A gap from dropping squares of the density: 6 electrons in 5 orbitals of ZnCl(CH₃)₂⁻

ZnCl(CH₃)₂⁻, trigonal planar at the metal. Bond lengths in Å: Zn–C3, Zn–C7 2.03; C7–H10 1.10. We keep 6 electrons in 5 localized RHF/def2-SVP orbitals, and freeze the other 60. Filled in the mean field: 1 = σ(C7–H10), 2 = σ(Zn–C3), 3 = σ(Zn–C7). Empty: 4 = σ*(C3–Zn–C7), 5 = σ*(C7–H10).
H = Σ h_pq E_pq + ½ Σ (pq|rs) (E_pq E_rs − δ_qr E_ps), where E_pq = a†_p↑ a_q↑ + a†_p↓ a_q↓. It is defined by these rounded integrals, in millihartree, with h_pq = h_qp and (pq|rs) = (qp|rs) = (rs|pq). Any others are small, and are set to zero.
h11 = −2213, h22 = −1500, h33 = −1988, h44 = −1193, h55 = −1393, h12 = 7, h13 = −123, h14 = −30, h15 = −181, h23 = −30, h24 = 24, h25 = 5, h34 = −175, h35 = −30, h45 = −20
(11|11) = 675, (11|22) = 149, (11|33) = 405, (11|44) = 251, (11|55) = 623, (22|22) = 543, (22|33) = 209, (22|44) = 339, (22|55) = 153, (33|33) = 543, (33|44) = 339, (33|55) = 421, (44|44) = 333, (44|55) = 262, (55|55) = 630
(13|13) = 24, (14|14) = 6, (15|15) = 150, (23|23) = 2, (24|24) = 59, (34|34) = 59, (35|35) = 24, (45|45) = 9
(11|12) = 4, (11|13) = 9, (11|14) = 1, (11|15) = −7, (11|23) = −8, (11|24) = −22, (11|25) = −6, (11|34) = 83, (11|35) = 23, (11|45) = −7, (22|12) = −2, (22|13) = 3, (22|14) = 6, (22|15) = 16, (22|23) = −2, (22|24) = 81, (22|25) = 9, (22|34) = −34, (22|35) = −4, (22|45) = 6, (33|12) = −3, (33|13) = 28, (33|14) = 11, (33|15) = 87, (33|23) = −2, (33|24) = −34, (33|25) = −3, (33|34) = 81, (33|35) = 2, (33|45) = −6, (44|12) = −2, (44|13) = 11, (44|14) = 7, (44|15) = 46, (44|23) = 3, (44|24) = 6, (44|25) = 2, (44|34) = 6, (44|35) = −3, (44|45) = −1, (55|12) = 4, (55|13) = 3, (55|15) = 1, (55|23) = −8, (55|24) = −23, (55|25) = −6, (55|34) = 93, (55|35) = 13, (55|45) = −13
(12|13) = −2, (12|14) = −1, (12|15) = −2, (12|24) = 1, (12|34) = 1, (12|35) = −1, (12|45) = −1, (13|14) = 11, (13|15) = 10, (13|23) = −1, (13|24) = −1, (13|25) = −1, (13|34) = 5, (13|35) = 17, (13|45) = 10, (14|15) = 1, (14|24) = −1, (14|25) = −1, (14|34) = 1, (14|35) = 9, (14|45) = 6, (15|23) = −2, (15|24) = −5, (15|25) = 2, (15|34) = 34, (15|35) = −12, (15|45) = −5, (23|24) = −7, (23|34) = −7, (23|35) = −1, (24|25) = 3, (24|34) = −3, (24|45) = 2, (25|34) = −1, (25|35) = −2, (25|45) = −1, (34|35) = −1, (34|45) = −5, (35|45) = 12

The aim is a proved window on the lowest singlet level, with a gap that comes from an operator below H whose levels can be written down. The exact low levels and their states were computed first, by diagonalization. No proof relies on them, but they were used to pose the problem, and help to choose where to start, which bounds to try or keep and when to stop. A ket such as |22ud0⟩ is the normalized, spin-adapted configuration with those occupations n1, n2, …, where u and d are single electrons that raise and lower the running spin by ½ (Condon–Shortley phases, creators in orbital order). Numbers are shown rounded, so 0.00 need not be exactly zero, and bounds are rounded outwards. Any number whose inputs aren't all shown comes from unrounded values, and a list of the lowest or largest may stop within a tie.

Setting up
E₁ ≤ E₂ ≤ … are the levels of H on the 50 singlet configurations of 6 electrons.
Measure energies from ⟨22200|H|22200⟩ = 2h11 + 2h22 + 2h33 + (11|11) + (22|22) + (33|33) + 4(11|22) + 4(11|33) + 4(22|33) − 2(13|13) − 2(23|23) = −2·2213 − 2·1500 − 2·1988 + 675 + 543 + 543 + 4·149 + 4·405 + 4·209 − 2·24 − 2·2 = −6641. The mean field of |22200⟩, F_pq = h_pq + Σ_r n_r [(pq|rr) − ½(pr|rq)], has F11 = −454, F22 = −243, F33 = −243, F44 = 541, F55 = 827, F13 = −80, F23 = −48 and F45 = −37, with the rest at most 4 in size.
The lowest diagonal energies:
  |22200⟩ at 0
  ⟨22ud0|H|22ud0⟩ = F44 − F33 − (33|44) + 2(34|34) = 541 + 243 − 339 + 2·59 = 563 (σ(Zn–C7) → σ*(C3–Zn–C7))
  ⟨2u2d0|H|2u2d0⟩ = F44 − F22 − (22|44) + 2(24|24) = 541 + 243 − 339 + 2·59 = 563 (σ(Zn–C3) → σ*(C3–Zn–C7))
  |22u0d⟩ at 697

A trial state for E₁
Let ψ be the normalized lowest state in a trial space of selected configurations, with the mean μ (an upper bound), the residual r = (H − μ)ψ and the variance σ² = |r|². Select |22200⟩. Then μ = 0.0 and σ² = 34200. Adding a configuration f, with residual r and Δ = H_ff − μ, should lower μ by the second-order gain √(Δ²/4 + r²) − Δ/2 ≈ r²/Δ. Each addition cancels its share of σ², but brings new residuals.
Candidates to add:
  |22020⟩ (σ(Zn–C7)² → σ*(C3–Zn–C7)²): r = 59, Δ = 1206, gain 2.9, share 10%
  |20220⟩ (σ(Zn–C3)² → σ*(C3–Zn–C7)²): r = 59, Δ = 1206, gain 2.9, share 10%
  |u2dud⟩: r = −43, Δ = 1250.5, gain 1.5, share 5%
  |02202⟩ (σ(C7–H10)² → σ*(C7–H10)²): r = 150, Δ = 1675, gain 13, share 66%
Add |22020⟩, |20220⟩ and |02202⟩, the best three of these for μ. Then μ = −18.96 and σ² = 4720. If the first level is E and the second is at least β > μ, then ⟨(H − E)(H − β)⟩ ≥ 0 gives Temple's bound E ≥ μ − σ²/(β − μ), whose last term is the loss.

Dropping every square
For any occupations ν, put ρ_pp = n_p − ν_p and, for p < q, ρ_pq = E_pq + E_qp. With a and b running over these pairs, H = c + Σ u_a ρ_a + W, where W = ½ Σ (a|b) ρ_a ρ_b and u_pq = h_pq + Σ_r [ν_r (pq|rr) − ½(pr|rq)]. Any part of W with a positive definite matrix is a sum of squares and can be dropped, as in Onsager's argument.
Take ν from |22200⟩, so that u_pq = F_pq + ½ Σ_r (ν_r − 1)(pr|rq):
  u11 = −454 + ½(675 + 24 − 6 − 150) = −182.5
  u22 = −243 + ½(543 + 2 − 59) = 0
  u33 = −243 + ½(24 + 2 + 543 − 59 − 24) = 0
  u44 = 541 + ½(6 + 59 + 59 − 333 − 9) = 432
  u55 = 827 + ½(150 + 24 − 9 − 630) = 594.5
  u13 = −80 + ½(9 + 28 − 1 + 12) = −56
  u24 = 1 + ½(−1 + 81 − 7 − 6 + 1) = 35
  u34 = 0 + ½(11 − 7 + 81 − 6 − 12) = 33.5
  u12 = 4, u14 = 1.5, u15 = 2.5, u23 = −48.5, u25 = 4, u35 = 2, u45 = −28.5
There W has the mean ½ Σ (pq|pq)⟨ρ_pq²⟩ = 6 + 150 + 59 + 59 + 24 = 298, so c = −298. The rounded matrix (a|b) is positive definite, by an exact check, once 1 is added to each (pq|pq) with p < q. As ρ_pq² ≤ 4, this shows that W ≥ −½·1·4·10 = −20. That leaves the one-electron operator 47 + Σ u_pq E_pq. Rotating the orbitals to diagonalize u turns its diagonal into −199.1, −44.8, 56.4, 432.0 and 599.4. The lowest fillings in this sector:
  22200, one singlet: 47 − 2·199.1 − 2·44.8 + 2·56.45 = −327.9
  22110, one singlet: −327.9 − 56.4 + 432.0 = 47.7
  21210, one singlet: −327.86 + 44.8 + 432.04 = 149.0
So E₁ ≥ −328 and E₂ ≥ 47. With β = 47, E₁ ≥ −18.96 − 4720/66.0 = −91.

Keeping the Coulomb terms
For a diagonal bound, keep back C = ½κ Σ (pp|qq) ρ_pp ρ_qq − ½η Σ ρ_pp² from W, and borrow ½ε ρ_pq² for each p < q, with ε large enough that the rest is positive definite given Σ ρ_pp = 0. Since ρ_pq is at most m = 2 − |n_p + n_q − 2| in size, H is at least the diagonal B = c + Σ u_pp ρ_pp + C − Σ |u_pq| m − ½ε Σ m². Scan 21 pairs of κ and η. With β for level 2 of B, these rows have the best pair and some others:
  κ = 0 and η = 0: ε = 1, β = −126.5
  κ = 0.5 and η = 0: ε = 22.5, β = −270.5
  κ = 0.8 and η = 0: ε = 159.5, β = −1677
  κ = 1 and η = 5: ε = 4242, β = −58793
  κ = 1 and η = 10: ε = 2089.5, β = −28668
  κ = 1 and η = 20: ε = 1013.5, β = −13624
  κ = 1 and η = 40: ε = 476.5, β = −6146
With κ = 0 and η = 0, an exact check allows ε = 1, and B is lowest in this sector for these occupations:
  22200, one singlet: −298 + 0 + 0 − 157 − 12 = −467
  22110, one singlet: −298 + 432 + 0 − 251.5 − 9 = −126.5
  21210, one singlet: −298 + 432 + 0 − 199 − 9 = −74
So E₁ ≥ −467 and E₂ ≥ −127. With β = −127, which isn't above μ, there's no bound yet.
Keeping squares within bonds was also tried, and gives β = 3 (computed), so it isn't used. Treating the lowest few configurations exactly was also tried, and gives β = 206 in the best try (computed), but the simpler bounds above are kept.

Improving the trial state for E₁
Candidates to add:
  |22002⟩ (σ(Zn–C7)² → σ*(C7–H10)²): r = 0.994·24 − 0.088·24 − 0.048·9 = 21.3, Δ = 1696, gain 0.27, share 10%
  |u2udd⟩ (σ(C7–H10) σ(Zn–C7) → σ*(C3–Zn–C7) σ*(C7–H10)): r = 0.994·43 − 0.088·59 − 0.048·59 = 35, Δ = 1442, gain 0.85, share 26%
  |u2dud⟩: r = −0.994·43 + 0.088·14 + 0.048·14 = −40.8, Δ = 1269, gain 1.3, share 35%
  |u2d02⟩ (σ(C7–H10) σ(Zn–C7) → σ*(C7–H10)²): r = 0.994·17 + 0.088·100 = 25.7, Δ = 1515, gain 0.44, share 14%
  |02022⟩: r = −0.048·150 − 0.088·59 = −12.4, Δ = 2874, gain 0.053, share 3%
  |00222⟩: r = −0.0478·150 − 0.088·59 = −12.36, Δ = 2922, gain 0.052, share 3%
Add all but |02022⟩ and |00222⟩, the best four of these for the window. Then μ = −21.6 and σ² = 832. So E₁ ≥ −21.6 − 832/68.6 = −33.8. From here, aim for a window of at most 10 on E₁.
The largest |r| are 14 on |02022⟩, 12 on |00222⟩ and 8.9 on |2ud20⟩. Totals above each cut:
  above 10: two configurations, gain 0.12, share 43%
  above 5: nine configurations, gain 0.45, share 85%
  above 3: 14 configurations, gain 0.50, share 95%
This step's goal is to bring the window on E₁ below 9.2. Of the cuts on |r| that were tried (10 and 5), take the highest that meets the goal. Add all above 10, which takes the trial space from eight to 10 configurations. Then μ = −21.8 and σ² = 474. So E₁ ≥ −21.75 − 474/68.75 = −28.7.

Result
So E₁ lies in [−28.7, −21.7], a window of 7. Diagonalization gives E₁ = −22.18 and E₂ = 464 (computed).
Temple's loss with each β, for the states with σ² = 4720 and 474:
  no squares kept, β = 47: 72 and 6.9
  Coulomb terms, β = −127: no bound
  the exact E₂, β = 464: 9.8 and 0.98

A second case: 6 electrons in 5 orbitals of ZnCl(CH₃)₂⁻ with its Zn–C7 bond stretched to 2.70 Å

ZnCl(CH₃)₂⁻, trigonal planar at the metal, with its Zn–C7 bond stretched from 2.03 to 2.70 Å. Bond lengths in Å: C7–H9, C7–H10 1.10. We keep 6 electrons in 5 localized RHF/def2-SVP orbitals, and freeze the other 60. Filled in the mean field: 1 = σ(C7–H9), 2 = σ(C7–H10), 3 = σ(Zn–C7). Empty: 4 = σ*(C7–H9), 5 = σ*(C7–H10).
Now H has these integrals:
h11 = −2627, h22 = −2629, h33 = −2139, h44 = −1844, h55 = −1841, h12 = −147, h13 = −98, h14 = −301, h15 = −45, h23 = −96, h24 = −44, h25 = −301, h34 = −10, h35 = −9, h45 = −2
(11|11) = 676, (11|22) = 389, (11|33) = 383, (11|44) = 622, (11|55) = 411, (22|22) = 677, (22|33) = 383, (22|44) = 411, (22|55) = 623, (33|33) = 490, (33|44) = 399, (33|55) = 399, (44|44) = 627, (44|55) = 435, (55|55) = 627
(12|12) = 15, (13|13) = 22, (14|14) = 150, (15|15) = 20, (23|23) = 22, (24|24) = 20, (25|25) = 150, (34|34) = 22, (35|35) = 22, (45|45) = 23
(11|12) = 19, (11|13) = 13, (11|14) = −7, (11|15) = 7, (11|23) = −8, (11|24) = 30, (11|25) = 89, (11|34) = 25, (11|35) = −21, (11|45) = 9, (22|12) = 19, (22|13) = −8, (22|14) = 89, (22|15) = 30, (22|23) = 12, (22|24) = 6, (22|25) = −7, (22|34) = −20, (22|35) = 25, (22|45) = 9, (33|12) = 1, (33|13) = 25, (33|14) = 81, (33|15) = −8, (33|23) = 25, (33|24) = −8, (33|25) = 80, (33|34) = 4, (33|35) = 5, (33|45) = −19, (44|12) = 13, (44|13) = 9, (44|14) = 3, (44|15) = 3, (44|24) = 21, (44|25) = 101, (44|34) = 16, (44|35) = −14, (44|45) = 2, (55|12) = 13, (55|14) = 101, (55|15) = 21, (55|23) = 8, (55|24) = 3, (55|25) = 3, (55|34) = −14, (55|35) = 16, (55|45) = 2
(12|13) = −3, (12|14) = 8, (12|15) = 14, (12|23) = −3, (12|24) = 14, (12|25) = 8, (12|45) = 14, (13|14) = 10, (13|15) = −7, (13|23) = 3, (13|24) = −1, (13|25) = 4, (13|34) = 16, (13|35) = −2, (13|45) = −4, (14|15) = 5, (14|23) = 4, (14|24) = −4, (14|25) = 39, (14|34) = −7, (14|35) = −2, (14|45) = −5, (15|23) = −1, (15|24) = 13, (15|25) = −4, (15|34) = −3, (15|35) = 5, (15|45) = 18, (23|24) = −7, (23|25) = 10, (23|34) = −2, (23|35) = 16, (23|45) = −4, (24|25) = 5, (24|34) = 5, (24|35) = −3, (24|45) = 18, (25|34) = −2, (25|35) = −8, (25|45) = −5, (34|35) = −5

The aim is a proved window on the lowest singlet level, with a gap that comes from an operator below H whose levels can be written down. Again the exact levels and states were used to pose the problem, and help to choose where to start, which bounds to try or keep and when to stop.

Setting up
E₁ ≤ E₂ ≤ … are the levels of H on the 50 singlet configurations of 6 electrons.
Measure energies from ⟨22200|H|22200⟩ = 2h11 + 2h22 + 2h33 + (11|11) + (22|22) + (33|33) + 4(11|22) + 4(11|33) + 4(22|33) − 2(12|12) − 2(13|13) − 2(23|23) = −2·2627 − 2·2629 − 2·2139 + 676 + 677 + 490 + 4·389 + 4·383 + 4·383 − 2·15 − 2·22 − 2·22 = −8445. The mean field of |22200⟩ has F11 = −444, F22 = −445, F33 = −161, F44 = 828, F55 = 833, F12 = −110, F13 = −73, F23 = −72 and F45 = −9, with the rest at most 2 in size.
The lowest diagonal energies:
  |22200⟩ at 0
  ⟨22ud0|H|22ud0⟩ = F44 − F33 − (33|44) + 2(34|34) = 828 + 161 − 399 + 2·22 = 634 (σ(Zn–C7) → σ*(C7–H9))
  ⟨22u0d|H|22u0d⟩ = F55 − F33 − (33|55) + 2(35|35) = 833 + 161 − 399 + 2·22 = 639 (σ(Zn–C7) → σ*(C7–H10))
  |2u2d0⟩ at 902, |u220d⟩ at 906, |u22d0⟩ at 950

A trial state for E₁
Select |22200⟩. Then μ = 0.0 and σ² = 52100.
Candidates to add:
  |20202⟩ (σ(C7–H10)² → σ*(C7–H10)²): r = 150, Δ = 1668, gain 13, share 43%
  |uu2dd⟩: r = −45, Δ = 1779, gain 1.1, share 4%
  |ud2ud⟩: r = −52, Δ = 1515, gain 1.8, share 5%
  |02220⟩ (σ(C7–H9)² → σ*(C7–H9)²): r = 150, Δ = 1659, gain 13, share 43%
Add |20202⟩ and |02220⟩, the best two of these for μ. Then μ = −26.6 and σ² = 7330.

Dropping every square
Take ν from |22200⟩, so that u_pq = F_pq + ½ Σ_r (ν_r − 1)(pr|rq):
  u11 = −444 + ½(676 + 15 + 22 − 150 − 20) = −172.5
  u22 = −445 + ½(15 + 677 + 22 − 20 − 150) = −173
  u33 = −161 + ½(22 + 22 + 490 − 22 − 22) = 84
  u44 = 828 + ½(150 + 20 + 22 − 627 − 23) = 599
  u55 = 833 + ½(20 + 150 + 22 − 23 − 627) = 604
  u12 = −110 + ½(19 + 19 + 3 + 4 + 4) = −85.5
  u13 = −54.5, u14 = 3, u15 = −1.5, u23 = −53.5, u24 = −2, u25 = 1, u34 = −3.5, u35 = −3, u45 = −8.5
There W has the mean ½ Σ (pq|pq)⟨ρ_pq²⟩ = 150 + 20 + 20 + 150 + 22 + 22 = 384, so c = −384. The matrix (a|b) is positive definite, by an exact check, so W ≥ 0. That leaves the one-electron operator 139 + Σ u_pq E_pq. Rotating the orbitals to diagonalize u turns its diagonal into −87.3, −274.5, 100.2, 592.7 and 610.4. The lowest fillings in this sector:
  22200, one singlet: 139 − 2·87.3 − 2·274.5 + 2·100.23 = −384.1
  22110, one singlet: −384.13 − 100.23 + 592.7 = 108.3
  22101, one singlet: −384.13 − 100.23 + 610.4 = 126.0
So E₁ ≥ −385 and E₂ ≥ 108. With β = 108, E₁ ≥ −26.6 − 7330/134.6 = −82.

Keeping squares within bonds
To keep more, split the orbitals into pieces, and keep back from W some squares within single pieces. Borrow ½ε ρ_pq² for each pair across pieces, with ε the least whole number that makes the rest positive definite given Σ ρ_pp = 0. For such a pair u ρ_pq − ½ε ρ_pq² ≥ −(|u| + ε) m, where m can be n_p + n_q, 2 or 4 − n_p − n_q, and we take these for ν_p + ν_q below, at and above 2. What remains is a sum of independent pieces, whose levels add.
The pieces are (1,4), (2,5) and orbital 3. With nothing kept, ε = 0 and level 2 is β = −6, with three electrons in (1,4) and one electron in orbital 3. Each round scans a grid of multiples for each square, and a grid of changes to all of them at once. Each row is the best of one scan.
Changing these multiples of squares, with any others as they were (a negative one is borrowed):
  30ρ14²: ε = 0, β = 24
  30ρ25²: ε = 0, β = 29
  10(ρ11 + ρ44)²: ε = 0, β = −1
  10(ρ22 + ρ55)²: ε = 0, β = −6
  75ρ33²: ε = 0, β = 69
  15ρ14², 15ρ25², 25(ρ11 + ρ44)², 25(ρ22 + ρ55)² and 25ρ33²: ε = 0, β = 89
Keep 15ρ14², 15ρ25², 25(ρ11 + ρ44)², 25(ρ22 + ρ55)² and 25ρ33². Level 2 then has three electrons in (1,4) and one electron in orbital 3.
Changing these multiples of squares:
  10ρ14²: ε = 0, β = 84
  10ρ25²: ε = 0, β = 79
  10(ρ11 + ρ44)²: ε = 0, β = 74
  10(ρ22 + ρ55)²: ε = 0, β = 79
  50ρ33²: ε = 0, β = 114
  25ρ14², 25ρ25², 0(ρ11 + ρ44)², 0(ρ22 + ρ55)² and 0ρ33²: ε = 0, β = 68
Keep 50ρ33². Level 2 then has three electrons in (1,4) and one electron in orbital 3. Another round finds nothing worth keeping.
Keeping 15ρ14² + 15ρ25² + 25(ρ11 + ρ44)² + 25(ρ22 + ρ55)² + 50ρ33², an exact check allows ε = 0. The pairs across pieces take c to −404 and the u_pp to −32.5, −34, 192, 590.5 and 595.5. Each piece's levels, for 0, 1, 2, … electrons:
  (1,4): 165; 72, 696; singlets 29, 683, 1277 and triplet 623; 630, 1254; 1281
  (2,5): 168; 74, 704; singlets 29, 689, 1290 and triplet 629.5; 635, 1265; 1291
  orbital 3: −184; −142; 0
The lowest sums that can be a singlet:
  nothing excited: −404 + 29.25 + 29.28 + 0 = −345.5
  three electrons in (1,4) and one electron in orbital 3: −404 + 630.5 + 29.3 − 142 = 113.8
  three electrons in (2,5) and one electron in orbital 3: −404 + 29.25 + 635.5 − 142 = 118.75
So E₁ ≥ −346 and E₂ ≥ 113. With β = 113, E₁ ≥ −26.6 − 7330/139.6 = −80.
Keeping the Coulomb terms was also tried, and gives β = 34 in the best try (computed), so it isn't used. Treating the lowest few configurations exactly was also tried, and gives β = 479 in the best try (computed), but the simpler bounds above are kept.

Improving the trial state for E₁
Candidates to add:
  |22020⟩: r = 0.992·22 − 0.088·22 = 20, Δ = 1570, gain 0.25, share 5%
  |22002⟩: r = 0.992·22 − 0.088·22 = 20, Δ = 1580, gain 0.25, share 5%
  |2ud02⟩: r = 0.992·11.3 + 0.088·85 = 18.7, Δ = 1459, gain 0.24, share 5%
  |u2d20⟩: r = 0.992·9.9 + 0.088·86 = 17.4, Δ = 1450, gain 0.21, share 4%
  |ud220⟩: r = 0.088·140 + 0.992·5.7 = 18, Δ = 1707, gain 0.19, share 4%
  |uu2dd⟩ (σ(C7–H9) σ(C7–H10) → σ*(C7–H9) σ*(C7–H10)): r = −0.992·45 + 0.088·68 + 0.088·68 = −33, Δ = 1806, gain 0.60, share 15%
  |ud2ud⟩: r = −0.992·52 + 0.088·11 + 0.088·11 = −50, Δ = 1542, gain 1.6, share 34%
  |ud202⟩: r = 0.088·140 + 0.992·5.7 = 18, Δ = 1715, gain 0.19, share 4%
  |00222⟩ (σ(C7–H9)² σ(C7–H10)² → σ*(C7–H9)² σ*(C7–H10)²): r = −0.088·150 − 0.088·150 = −26.4, Δ = 3366, gain 0.21, share 10%
Add all but |u2d20⟩, |ud220⟩ and |ud202⟩, the best six of these for the window. Then μ = −29.6 and σ² = 1890. So E₁ ≥ −29.6 − 1890/143 = −42.9. Choosing by gain gives μ = −29.6, σ² = 2330, E₁ ≥ −46.0. From here, aim for a window of at most 1 on E₁.
The largest |r| are 19 on |u2d20⟩, 17 on |20220⟩ and 17 on |02202⟩. Totals above each cut:
  above 10: five configurations, gain 0.82, share 79%
  above 5: 12 configurations, gain 1.0, share 94%
  above 3: 16 configurations, gain 1.0, share 97%
  above 2: 23 configurations, gain 1.1, share 99.1%
This step's goal is to bring the window on E₁ below 0.92. Of the cuts on |r| that were tried (10, 5 and 3), take the highest that meets the goal. Add all above 3, and then any whose new residuals are above it, which takes the trial space from nine to 29 configurations. Then μ = −30.665 and σ² = 32.4. So E₁ ≥ −30.66496 − 32.4/143.7 = −30.891.

Result
So E₁ lies in [−30.891, −30.664], a window of 0.227. Diagonalization gives E₁ = −30.6866 and E₂ = 579 (computed).
Temple's loss with each β, for the states with σ² = 7330 and 32.4:
  no squares kept, β = 108: 54 and 0.23
  squares within bonds, β = 113: 53 and 0.23
  the exact E₂, β = 579: 12 and 0.053